Error bounds on the electron repulsion of HCNH⁺

HCNH⁺ is linear, in the order H–C–N–H′ along z. It has C–H = 1.10 Å, C–N = 1.14 Å and N–H′ = 1.03 Å. Ĥ is the Coulomb Hamiltonian of 8 electrons (6 more are frozen) in 9 orbitals: 4σ² 5σ² 1π⁴ of Hartree–Fock (RHF) in cc-pVDZ, and the 5 virtual combinations closest to the STO-3G space. Its rounded integrals define a finite-basis problem, not the continuum one. Energies are in mEh, with totals counted from E(RHF) = −93.167 Eh. The Fock levels are 4σ −1174 (56% on N), 5σ −1059 (53% on C), 1π −840 (63% on N), 2π −31 (63% on C), 6σ 111 (29% on H), 7σ 253 (36% on H′) and 8σ 978 (49% on C). Percentages are uncertified weights of orbitals on atoms and, below, of vectors in excitations i → a of the RHF determinant (only the largest are listed).

ψ is the lowest of 1436 ¹A₁ states (in C₂v), and A is the electron repulsion, Σ1/r_ij over pairs of the 8 active electrons (in Eh). Operators are projected on these states. Enclose ⟨A⟩ in ψ from the means E, a and standard deviations σ, Δ of Ĥ, A in trial states φ: configuration interaction with at most a given number of unpaired electrons, the seniority. A sharp floor under the second level may be used. Bounds are rounded outwards. Widths are taken from the printed bounds; other table entries, intermediate steps and diagnostics use unrounded values.

As an exception, ratios quoted in the text come from the printed numbers. Bounds on sin θ are rounded up, and the worst-case cos θ down.

On the ¹A₁ states, verified factorizations give A₋ = 9.94 ≤ A ≤ A₊ = 18.41. The determinant's Δ² = 1.18² is 30% 5σ → 7σ, 21% 4σ → 6σ and 13% 4σ → 7σ, and its σ² = 477² is 44% 1π² → 2π², 15% 5σ 1π → 2π 8σ and 6.3% 4σ 1π → 2π 8σ. The second ¹A₁ level (95% 1π → 2π), rounded down, is β = 281. A verified Cholesky factorization of Ĥ − β plus a rank-one term proves that only ψ lies below it (this step needs the whole matrix, and is not timed below).

Write ψ = φ cos θ + χ sin θ, with χ ⊥ φ. Any admixture of levels above β adds to the spread of φ's energy, so (Temple, Eckart) tan θ ≤ σ/(β − E), which for seniority 0 is 341.9/(281 + 62.0): at worst, sin θ = 0.707 and cos θ = 0.7072. If B ⪰ 0 has mean b in φ, Cauchy–Schwarz gives ⟨B⟩ ≥ ⟨ψ|B|φ⟩²/b ≥ (b cos θ − Δ sin θ)²/b for a positive bracket (Weinhold). Here a = 12.395 and Δ = 1.121. For B = A − 9.94 the bracket is 2.455×0.7072 − 1.121×0.707 = 0.944, so ⟨A⟩ ≥ 9.94 + 0.944²/2.455 ≈ 10.30. For B = 18.41 − A the bracket is 6.015×0.7072 − 1.121×0.707 = 3.461, so ⟨A⟩ ≤ 18.41 − 3.461²/6.015 ≈ 16.5.

The same steps for each trial state, with the milliseconds taken to find it, give:
φ | dimension | ms | E | σ | a | Δ | sin θ ≤ | lower | upper
RHF | 1 | <0.1 | 0.0 | 477 | 12.504 | 1.18 | 0.862 | 9.97 | 17.75
seniority 0 | 126 | 0.5 | −62.0 | 342 | 12.395 | 1.12 | 0.707 | 10.30 | 16.41
seniority 2 | 546 | 10 | −72.7 | 305 | 12.344 | 1.09 | 0.653 | 10.45 | 15.92
seniority 4 | 1066 | 82 | −124.5 | 55.8 | 12.263 | 1.03 | 0.137 | 11.95 | 12.66
seniority 6 | 1366 | 180 | −125.0 | 34.8 | 12.259 | 1.03 | 0.0855 | 12.07 | 12.48

The RHF value, 12.504, is first excluded by seniority 6, and that proves that correlation in this space lowers ⟨A⟩ by 0.02 to 0.44 Eh. The width at seniority 6 is 167% of 0.246, the distance from RHF's 12.504 to the uncertified true 12.258.

Diagonalization (uncertified) gives E₀ = −125.36 and ⟨A⟩ = 12.2575, and locates the slack. For some of the trial states, the table compares the bound on sin θ that an exact E₀ would allow with the true value, and then shows what the error χ is made of and how much it changes ⟨A⟩:
φ | E − E₀ | Eckart's √((E − E₀)/(β − E₀)) | true sin θ | χ | unsigned cosine of χ and (A − a)φ | linear term, sin 2θ ⟨χ, Aφ⟩ | ⟨A⟩ − a
seniority 0 | 63 | 0.40 | 0.21 | 92% doubles | 0.33 | −0.15 | −0.14
seniority 2 | 53 | 0.36 | 0.19 | 95% doubles | 0.23 | −0.096 | −0.086
seniority 4 | 0.91 | 0.048 | 0.017 | 67% quadruples | 0.15 | −0.0052 | −0.0051
seniority 6 | 0.35 | 0.030 | 0.010 | 96% quadruples | 0.062 | −0.0013 | −0.0013

At seniority 2, the bound on sin θ is 3.4 times the truth: it allows for an error only 406 above E₀, while the root-mean-square excitation is 1600. For seniority 2, (A − a)φ is 81% singles and χ mainly doubles, and taking the two as parallel overstates the linear term 4.3-fold.

With seniority 6's sin θ ≤ 0.0855, other observables are bounded too:
observable | range | RHF | a | Δ | lower | upper
kinetic energy, ½Σp² over the 8 active electrons (in Eh) | [9.1, 25.6] | 11.95 | 12.05 | 1.75 | 11.73 | 12.45
electric field gradient at N, Σq(3z² − r²)/r⁵ over all other charges q, about that nucleus (in a.u.) | [−9.4, 6.1] | 0.02 | −0.03 | 3.03 | −0.7 | 0.6

Varying C–H, with new orbitals, seniority 6 gives:
C–H | β − E | σ | sin θ ≤ | range | a | Δ | lower | upper
1.00 Å | 405 | 39.8 | 0.0979 | [10.09, 18.45] | 12.37 | 1.01 | 12.15 | 12.63
1.10 Å | 406 | 34.8 | 0.0855 | [9.94, 18.41] | 12.26 | 1.03 | 12.07 | 12.48
1.30 Å | 407 | 22.7 | 0.0557 | [9.67, 18.37] | 12.07 | 1.05 | 11.94 | 12.21
1.50 Å | 408 | 21.1 | 0.0517 | [9.43, 18.34] | 11.91 | 1.07 | 11.79 | 12.04
1.80 Å | 362 | 21.8 | 0.0602 | [9.11, 18.3] | 11.73 | 1.10 | 11.58 | 11.89